The equation of state of the Kondo lattice model on the frustrated diamond chain

Spin-½ electrons move on an infinite one-dimensional lattice with sites A, B and C in each cell. Each site i also has a localized spin ½, labelled i′. Each cell's bonds, with the far end's cell offset in brackets, are of two types:
  α (sides): A–B, A–C, B–A(1), C–A(1), with t = 1
  β (short diagonals): B–C, with t = 0.8
Coordination numbers are 4 for A, and 3 for B and C.

  H = −Σ_bonds t T_ij + Σ_sites J_K S_i·S_i′,

with T_ij = Σ_σ (c†_iσ c_jσ + h.c.), n_i = n_i↑ + n_i↓ and S_i the spin at i. Here J_K = −4. Let e(n) be the ground-state energy per site at n electrons per site. What do bounds on it prove about the chemical potential, the charge gap at n = 4/3 and phase separation?

Bounds are rounded outwards (lower ones down, upper ones up), the lines' intercepts down and trial values Φ up. Percentages come from the printed numbers.

Lower bounds come from Anderson's argument. In a symmetry-averaged state equivalent terms have equal means, so one cell of H − μ Σ n_i has the same mean as any cluster operator h with the same total coefficient for each type of term. That mean is at least the lowest level of h over all particle numbers. The equivalent sites are B ~ C. The coefficients are optimized on the sites A0 B0 C0, and then on A0 B0 C0 A1 B1, there with T_ij and S_i·S_j allowed on further pairs, in 5 s a point. Sites are named by position, so B1 is site B of cell 1. Upper bounds are from matrix-product states of bond dimension up to 56. The gap between the two is given relative to the energy that the upper bound gains over uncorrelated sites, filled at random so as to minimize just the on-site terms.

At n = 4/3, with sites numbered from 1 as listed, the coefficients on three sites, at μ = 1.453, round to
  h = −4(T_12 + T_13)/2 − 0.8 T_23 − 4 S_1·S_1′ − 8(S_2·S_2′ + S_3·S_3′)/2 − 1.453 n_1 − 2.906(n_2 + n_3)/2.
With 0, 1, 2, … electrons the lowest levels are about 0.00, −5.71, −10.10, −11.559, −11.560, −10.72, −8.72. The proved minimum gives e ≥ [−11.5597 + 1.453 × 4]/3 ≥ −1.916.

The table's other lower bounds, including all those on 5 sites, come from separate certificates that are not shown. Unless stated otherwise, what follows uses the better lower bound in each row. Each certificate holds at every density, as a line of slope μ below e(n).
n | lower bound, 3 sites | lower bound, 5 sites | upper bound | uncorrelated sites | gap | the better bound's line
1/6 | −0.710 | −0.710 | −0.662 | −0.167 | 9.7% | −0.001 − 4.257n
1/3 | −1.419 | −1.272 | −1.178 | −0.333 | 11% | −0.211 − 3.184n
2/3 | −2.397 | −1.943 | −1.806 | −0.667 | 12% | −1.512 − 0.647n
1 | −2.401 | −1.947 | −1.800 | −1.000 | 18% | −2.085 + 0.138n
4/3 | −1.916 | −1.624 | −1.498 | −0.667 | 15% | −3.675 + 1.538n
5/3 | −1.153 | −1.030 | −0.937 | −0.333 | 15% | −5.387 + 2.614n
11/6 | −0.577 | −0.577 | −0.529 | −0.167 | 13% | −6.915 + 3.457n
Exactly, e(0) = 0 and e(2) = 0.

Since e is convex, its slopes on either side of n lie between those of any chords to a lower and a higher density. The best chords give:
  n = 1/6: μ ≥ (−0.710 − 0)/(1/6) ≥ −4.26 and μ ≤ (−1.178 + 0.710)/(1/6) ≤ −2.80
  n = 1/3: μ ≥ (−1.272 + 0.662)/(1/6) ≥ −3.66 and μ ≤ (−1.806 + 1.272)/(1/3) ≤ −1.60
  n = 2/3: μ ≥ (−1.943 + 1.178)/(1/3) ≥ −2.30 and μ ≤ (−1.800 + 1.943)/(1/3) ≤ 0.43
  n = 1: μ ≥ (−1.947 + 1.806)/(1/3) ≥ −0.43 and μ ≤ (−1.498 + 1.947)/(1/3) ≤ 1.35
  n = 4/3: μ ≥ (−1.624 + 1.800)/(1/3) ≥ 0.52 and μ ≤ (−0.937 + 1.624)/(1/3) ≤ 2.07
  n = 5/3: μ ≥ (−1.030 + 1.498)/(1/3) ≥ 1.40 and μ ≤ (−0.529 + 1.030)/(1/6) ≤ 3.01
  n = 11/6: μ ≥ (−0.577 + 0.937)/(1/6) ≥ 2.16 and μ ≤ (0 + 0.577)/(1/6) ≤ 3.47
The charge gap at n = 4/3, the jump of the slope, is at most 2.07 − 0.52 = 1.55. Chords cannot show that it is positive.

If two densities coexist, e is linear between them. That rules out these pairs, and any that enclose them:
  0 and 1/3: mixed with weights 1/2 and 1/2, they have energy at least −0.636, but e(1/6) ≤ −0.662;
  1/6 and 2/3: mixed with weights 2/3 and 1/3, they have energy at least −1.121, but e(1/3) ≤ −1.178;
  1/3 and 1: mixed with weights 1/2 and 1/2, they have energy at least −1.610, but e(2/3) ≤ −1.806;
  2/3 and 4/3: mixed with weights 1/2 and 1/2, they have energy at least −1.784, but e(1) ≤ −1.800;
  1 and 5/3: mixed with weights 1/2 and 1/2, they have energy at least −1.489, but e(4/3) ≤ −1.498;
  4/3 and 11/6: mixed with weights 1/3 and 2/3, they have energy at least −0.926, but e(5/3) ≤ −0.937;
  5/3 and 2: mixed with weights 1/2 and 1/2, they have energy at least −0.515, but e(11/6) ≤ −0.529.

At a given μ the density minimizes e − μn. A line a + sn and a trial value Φ of e − μn then require a + (s − μ)n ≤ Φ.
  At μ = −2.5 the state with n = 1/3 reaches −0.344, so n ≥ (−0.344 + 0.001)/(−4.257 + 2.5) ≥ 0.19 and n ≤ (−0.344 + 1.512)/(−0.647 + 2.5) ≤ 0.64.
  At μ = −1 the state with n = 2/3 reaches −1.139, so n ≥ (−1.139 + 0.211)/(−3.184 + 1) ≥ 0.42 and n ≤ (−1.139 + 2.085)/(0.138 + 1) ≤ 0.84.
  At μ = 0.5 the state with n = 1 reaches −2.300, so n ≥ (−2.300 + 1.512)/(−0.647 − 0.5) ≥ 0.68 and n ≤ (−2.300 + 3.675)/(1.538 − 0.5) ≤ 1.33.
  At μ = 2 the state with n = 5/3 reaches −4.270, so n ≥ (−4.270 + 3.675)/(1.538 − 2) ≥ 1.28 and n ≤ (−4.270 + 6.915)/(3.457 − 2) ≤ 1.82.